Bounds on ground-state correlations in the spinless t–V model on a chain with triangles, four-rings and four sites per cell at n = 1/2

Spinless fermions move on an infinite one-dimensional lattice with sites A, B, C and D in each cell. Each cell's bonds, with the far end's cell offset in brackets, are of five types:
  α: A–D
  β: B–C
  γ: C–D, C–D(1)
  δ: B–B(1)
  ζ: C–C(1)
Coordination numbers are 1 for A, 3 for B and D, and 5 for C.

  H = Σ_bonds [−t T_ij + V q_i q_j],

with T_ij = c†_i c_j + h.c. and q_i = n_i − ½. Here t = 1 and V = 4. There are n = 1/2 fermions per site, or 2 per cell, and e is the ground-state energy per site. What can be proved about ⟨q(C0) q(D0)⟩ and ⟨T(B0,C0)⟩ and about other local means, in any ground state averaged over the translations and point symmetries of H? Sites are named by position, so B1 is site B of cell 1.

Bounds and proved ranges are rounded outwards (lower ends down, upper ends up). Percentages and ratios come from the printed numbers.

The state's expectation values (moments) have the given density, and obey four more kinds of constraint. Minimizing and maximizing a mean over all symmetric moments that do so is a semidefinite program, whose dual certifies the range.

Positivity: ⟨O†O⟩ ≥ 0 for every O on one bond, and for all linear combinations of the following. Operators are taken from windows: those of radius 0 to 3, counted in bonds, around the site D0 hold 1, 4, 10 and 18 sites. The largest supplies c_i. That of radius 2 supplies n_i; c†_i c_j; c_i c_j; q_i c_j. Here a pair i, j is a bond. Adjoints are included. Positivity is also imposed for all O on the sites B0 C0 A1 B1 C1 D1. These involve 549 moments and give e ≥ −1.4425.

Energy: a ground state lies below every trial state. Uncorrelated sites, filled at random, have energy 0. A Hartree–Fock state in a doubled cell (densities that differ by up to 0.92 on equivalent sites) gives e ≤ −1.3735. Matrix-product states of bond dimension 16 and 40 give e ≤ −1.3827 and −1.3828. So the moments' energy is held below −1.3828.

Stationarity: ⟨[H, O]⟩ = 0 for every number-conserving O. A search among O of low degree gave 17 independent equations with no new moments, raising the bound to −1.4325. Of four simple examples, the three most violated without stationarity follow.
O = q_k c†_i c_j − h.c., with i = D1, j = C1, k = A1, gives after merging equivalent terms
  −2⟨q(A1) q(C1)⟩ + 2⟨q(A1) q(D1)⟩ + ⟨T(C1,D1)⟩ + ⟨q(A1) T(B1,D1)⟩ + ⟨q(A1) T(C1,D1)⟩ − ⟨q(D1) T(A1,C1)⟩ + ⟨q(A1) T(D1,C2)⟩ + ⟨q(A1) T(D1,D2)⟩ − ⟨q(A1) T(C0,C1)⟩ − 4⟨q(A1) q(B1) T(C1,D1)⟩ − 4⟨q(A1) q(C2) T(C1,D1)⟩ − 4⟨q(A1) q(D2) T(C1,D1)⟩ = 0.
From the best trial state's unrounded means these terms are about −0.0077, −0.4737, 0.1595, 0.0129, 0.0189, 0.0728, 0.0148, 0.0036, −0.0173, 0.1228, 0.1170 and −0.0235, with sum 0.0001. Without stationarity, the moments found at the lowest and highest ⟨q(C0) q(D0)⟩ make it 0.34 and −0.07.
O = c†_i c_j − h.c., with i = D0, j = C0, gives after merging equivalent terms
  −2⟨q(C0)⟩ + 2⟨q(D0)⟩ − ⟨T(A0,C0)⟩ + ⟨T(B0,D0)⟩ + ⟨T(C0,D0)⟩ − ⟨T(C0,C1)⟩ + ⟨T(D0,C1)⟩ + ⟨T(D0,D1)⟩ + 4⟨q(A0) T(C0,D0)⟩ − 4⟨q(B0) T(C0,D0)⟩ − 4⟨q(C1) T(C0,D0)⟩ − 4⟨q(D0) T(C0,D1)⟩ = 0.
From the best trial state's unrounded means these terms are about 0.0121, −0.0187, 0.0342, −0.0063, 0.1595, −0.2395, −0.0084, −0.0106, 0.0754, 0.0028, 0.0046 and −0.0051, which cancel to four decimals. Without stationarity, the moments found at the lowest and highest ⟨q(C0) q(D0)⟩ make it 0.16 and −0.11.
O = c†_i c_j − h.c., with i = D0, j = A0, gives after merging equivalent terms
  −2⟨q(A0)⟩ + 2⟨q(D0)⟩ − 2⟨T(A0,C0)⟩ + 8⟨q(C0) T(A0,D0)⟩ = 0.
From the best trial state's unrounded means these terms are about −0.0309, −0.0187, 0.0683 and −0.0187, which cancel to four decimals. Without stationarity, the moments found at the lowest and highest ⟨q(C0) q(D0)⟩ make it 0.04 and −0.01.

Stability: the state is a ground state of H − μN for some chemical potential μ, so ⟨O†[H − μN, O]⟩ ≥ 0. This is imposed for linear combinations of one-site operators from the window of radius 2. Since μ is unknown, they have to conserve N. For Hermitian O it is the sum rule ⟨[O, [H, O]]⟩ ≥ 0:
  O = q(C0) gives ⟨T(B0,C0)⟩ + 2⟨T(C0,D0)⟩ + 2⟨T(C0,C1)⟩ ≥ 0.

The table has the proved ranges as constraints are added, and then as some are weakened again.
constraints | ⟨q(C0) q(D0)⟩ | ⟨T(B0,C0)⟩ | seconds
single bonds and energy | −0.250 to 0.250 | −1.000 to 1.000 | 0.1
positivity and energy | −0.092 to 0.009 | −0.101 to 0.630 | 2
+ stationarity | −0.075 to 0.004 | −0.074 to 0.619 | 2
+ stability | −0.075 to 0.004 | −0.074 to 0.619 | 2
all four, with the mean-field ceiling −1.3735 | −0.081 to 0.006 | −0.105 to 0.650 | 2
no energy ceiling | −0.250 to 0.250 | −0.278 to 0.987 | 2
no energy ceiling and no stability | −0.250 to 0.250 | −0.987 to 0.987 | 1
For ⟨q(C0) q(D0)⟩, stationarity narrows the range by 22%. With no ceiling it is 6.3 times as wide. For ⟨T(B0,C0)⟩, stationarity narrows the range by 5.2%. With no ceiling it is 1.8 times as wide, and there stability cuts 36% of the range.

With all constraints, the proved ranges are these, beside uncertified values.
mean | bonds apart | proved range | best trial state | mean field
⟨q(B0)⟩ | 0 | −0.065 to 0.063 | −0.00006 | −0.00005
⟨q(C0)⟩ | 0 | −0.081 to 0.062 | −0.006 | −0.004
⟨q(A0)⟩ | 0 | −0.100 to 0.162 | 0.015 | 0.012
⟨q(D0)⟩ | 0 | −0.155 to 0.108 | −0.009 | −0.008
⟨T(B0,C0)⟩ | 1 | −0.074 to 0.619 | 0.227 | 0.211
⟨T(B0,B1)⟩ | 1 | 0.014 to 0.605 | 0.235 | 0.227
⟨T(C0,C1)⟩ | 1 | −0.045 to 0.544 | 0.240 | 0.218
⟨T(A0,D0)⟩ | 1 | 0.633 to 0.983 | 0.963 | 0.978
⟨T(C0,D0)⟩ | 1 | 0.061 to 0.314 | 0.159 | 0.146
⟨q(C0) q(D0)⟩ | 1 | −0.075 to 0.004 | −0.015 | −0.005
⟨q(B0) q(B1)⟩ | 1 | −0.246 to −0.141 | −0.219 | −0.224
⟨q(C0) q(C1)⟩ | 1 | −0.235 to −0.074 | −0.195 | −0.205
⟨q(B0) q(C0)⟩ | 1 | −0.241 to −0.101 | −0.206 | −0.213
⟨q(A0) q(D0)⟩ | 1 | −0.245 to −0.178 | −0.237 | −0.239
⟨q(D0) q(C1)⟩ | 2 | −0.085 to 0.134 | 0.003 | 0.00002
⟨q(C0) q(C2)⟩ | 2 | −0.080 to 0.236 | 0.178 | 0.193

The ranges prove, for instance, ⟨T(A0,D0)⟩ > ⟨T(B0,B1)⟩, ⟨T(A0,D0)⟩ > ⟨T(C0,D0)⟩, ⟨q(C0) q(D0)⟩ > ⟨q(B0) q(B1)⟩ and ⟨q(C0) q(D0)⟩ > ⟨q(B0) q(C0)⟩. They exclude none of the mean-field values. The energy itself is known to 3.6% of the 1.3828 gained over the uncorrelated sites: −1.4325 ≤ e ≤ −1.3828.